Pairing of 38 active neutrons in the orbits above ²⁰⁸Pb: quasi-spin bounds

Above a frozen core, the model keeps six levels (g9/2, i11/2, j15/2, d5/2, s1/2, g7/2) at ε = 0, 0.8, 1.4, 1.6, 2, 2.5 MeV, with room for Ω = 5, 6, 8, 3, 1, 4 time-reversed pairs. All 38 neutrons are paired (seniority 0). With p_j pairs in level j, and S₊ = Σ S_j₊ creating a pair in any state,
H = 1.6 p₂ + 2.8 p₃ + 3.2 p₄ + 4 p₅ + 5 p₆ − G S₊S₋, G = 0.05 MeV.
Bound the lowest energy E in this sector.

Bounds are rounded outwards (lower ones down, upper ones up), and the terms that go into them to the safe side. Gaps come from the printed numbers, unless stated otherwise.

The levels are quasi-spins 5/2, 3, 4, 3/2, 1/2, 2, with S_j₊S_j₋ = p_j(Ω_j − p_j + 1). The Fermi sea p = (5, 6, 8, 0, 0, 0) gives E ≤ 32 − 0.05·(5·1 + 6·1 + 8·1) = 31.05. The total quasi-spin is ≤ 27/2, so its Casimir gives S₊S₋ ≤ 19·9 = 171 and E ≥ 32 − 0.05·171 = 23.45. The state φ that attains 171 fills each level to 19/27, and has energy (19/27)·65.6 − 8.55 ≤ 37.613.

Pair vibrations (RPA). Close the lowest four levels, with 22 pairs and energy 41.6. Let b = S_j₋/√Ω_j above and S_j₊/√Ω_j below. Then b†b is at most the number of excitations and [b, b†] ≤ 1, so Bogoliubov's sum of squares for true bosons, if stable, still bounds H from below. Give the bosons the coupling 0.038, and bound the other 0.012 of G by the Casimir. The modes solve
5/z + 6/(z − 1.6) + 8/(z − 2.8) + 3/(z − 3.2) + 1/(4 − z) + 4/(5 − z) = 1/0.038.
At z = 3.6433 the left side is at most 1.3724 + 2.9365 + 9.4866 + 6.7675 + 2.8035 + 2.9484 < 1/0.038, so this chemical potential is stable, and the roots below that are ≤ 0.1499, 1.7884, 3.029 and 3.6433. Their shifts from the closed levels give the zero-point energy, and the three missing pairs count at the chemical potential, so E ≥ 41.6 − 3·3.6433 − (0.1499 − 0) − (1.7884 − 1.6) − (3.029 − 2.8) − (3.6433 − 3.2) − 0.012·171 ≥ 27.607.

Cauchy–Schwarz. Here the hole ordering S₊S₋ = S₋S₊ + 11 does better. With weights w = 0.07, 0.14, 0.32, 0.17, 0.1, 0.2 of sum 1, S₋S₊ ≤ Σ S_j₋S_j₊/w_j, so H ≥ Σ f_j(p_j) − 0.55 with convex f_j:
f₁ = −(0.05/0.07)(p + 1)(5 − p), increments −2.143, −0.714, 0.714, 2.143, 3.571
f₂ = 1.6 p − (0.05/0.14)(p + 1)(6 − p), increments 0.171, 0.886, 1.600, 2.314, 3.029, 3.743
f₃ = 2.8 p − (0.05/0.32)(p + 1)(8 − p), increments 1.863, 2.175, 2.488, 2.800, 3.113, 3.425, 3.738, 4.050
f₄ = 3.2 p − (0.05/0.17)(p + 1)(3 − p), increments 2.906, 3.494, 4.082
f₅ = 4 p − (0.05/0.1)(p + 1)(1 − p), increments 4.500
f₆ = 5 p − (0.05/0.2)(p + 1)(4 − p), increments 4.500, 5.000, 5.500, 6.000
The 19 smallest increments end at 3.738 (next: 3.743) and give p = (5, 5, 7, 2, 0, 0), so E ≥ 0 + 5.8571 + 18.35 + 5.5176 − 0.5 − 1 − 0.55 ≥ 27.674.

Two-level pieces. Write H as a sum of five pieces, each with one step of the spectrum and a share of G, so that E is at least the sum of their minima. With q pairs above level k, a piece is tridiagonal in q, for two quasi-spins that Perron–Frobenius makes maximal.
k | piece | quasi-spins | q | lowest ≥
1 | 1.6 q − 0.0005 S₊S₋ | 5/2, 11 | 14 to 19 | 22.3344
2 | 1.2 q − 0.0135 S₊S₋ | 11/2, 8 | 8 to 16 | 8.3478
3 | 0.4 q − 0.012 S₊S₋ | 19/2, 4 | 0 to 8 | −0.5026
4 | 0.8 q − 0.015 S₊S₋ | 11, 5/2 | 0 to 5 | −1.3005
5 | 1 q − 0.009 S₊S₋ | 23/2, 2 | 0 to 4 | −0.8911
Piece 1 has diagonal (22.3345, 23.936, 25.5395, 27.145, 28.7525, 30.362) and off-diagonal −0.0005·(√600, √896, √918, √720, √380). Shifted by −22.3344, its pivots are 0.000100, 0.102, 3.20, 4.81, 6.42, 8.0 > 0.
Piece 4 has diagonal (−1.14, −0.625, −0.05, 0.585, 1.28, 2.035) and off-diagonal −0.015·(√380, √720, √918, √896, √600). Shifted by 1.3005, its pivots are 0.161, 0.143, 0.116, 0.104, 0.649, 3.1 > 0.
Piece 5 has diagonal (−0.855, −0.008, 0.875, 1.794, 2.749) and off-diagonal −0.009·(√380, √648, √714, √512). Shifted by 0.8911, its pivots are 0.0361, 0.0305, 0.0434, 1.35, 3.6 > 0.
Summing all five, E ≥ 27.988.

Barta. No off-diagonal element of H is positive, so E is at least the least local energy Hψ/ψ of any ψ > 0. With the amplitude Π x_j^p_j on each placement of the 19 pairs, Hψ/ψ = Σ 2ε_j p_j − G[19 + (Σ p_j/x_j)(Σ (Ω_j − p_j) x_j)]. For x = 1, 0.67, 0.42, 0.26, 0.12, 0.09, the five lowest of the 644 fillings p and the highest are
(5, 6, 8, 0, 0, 0): 32 − 0.05·(19 + 33.0029·1.26) ≥ 28.970
(5, 6, 5, 3, 0, 0): 33.2 − 0.05·(19 + 37.3985·1.74) ≥ 28.996
(5, 6, 7, 1, 0, 0): 32.4 − 0.05·(19 + 34.4681·1.42) ≥ 29.002
(5, 6, 6, 2, 0, 0): 32.8 − 0.05·(19 + 35.9333·1.58) ≥ 29.011
(5, 6, 4, 3, 1, 0): 34.4 − 0.05·(19 + 43.3509·2.04) ≥ 29.028
(1, 6, 8, 3, 0, 1): 46.6 − 0.05·(19 + 51.6525·4.39) ≥ 34.312
So E ≥ 28.970.

The projected BCS state (S₁₊ + 0.55 S₂₊ + 0.23 S₃₊ + 0.15 S₄₊ + 0.061 S₅₊ + 0.032 S₆₊)¹⁹|0⟩/19! has a squared norm of about 2.94×10⁻¹², the t¹⁹ coefficient of (1 + t)⁵ (1 + 0.3025 t)⁶ (1 + 0.0529 t)⁸ (1 + 0.0225 t)³ (1 + 0.003721 t) (1 + 0.001024 t)⁴. It has ⟨p⟩ ≈ 4.93, 5.73, 6.23, 1.74, 0.166, 0.202 and, from unrounded values, Σ 2ε_j⟨p_j⟩ ≤ 33.85765 and ⟨S₊S₋⟩ ≥ 83.17207, so E ≤ 33.85765 − 0.05·83.17207 ≤ 29.6991. Barta's least and greatest local energies Hψ/ψ for a converged ψ > 0 (644 components, 40 ms) give 29.6849 ≤ E ≤ 29.6850, with ⟨p⟩ ≈ 4.93, 5.74, 6.28, 1.69, 0.163, 0.201. That upper bound is a gain of 1.365 MeV on the sea, of which this projected state misses 1.0%.

The column G = 0.05 gives the gap from each lower bound above to 29.6850, as a share of that gain. The other two use their own gains, and retuned, unrounded bounds.
method | G = 0.0125 | G = 0.05 | G = 0.2 | time
Casimir | 7165% | 457% | 62% | <1 ms
bosons | 15% | 152% | 40% | 0.2 s
Cauchy–Schwarz | 1177% | 147% | 40% | 0.1 s
two-level pieces | 957% | 124% | 8.9% | 0.1 s
Barta | 339% | 52% | 3.6% | 70 ms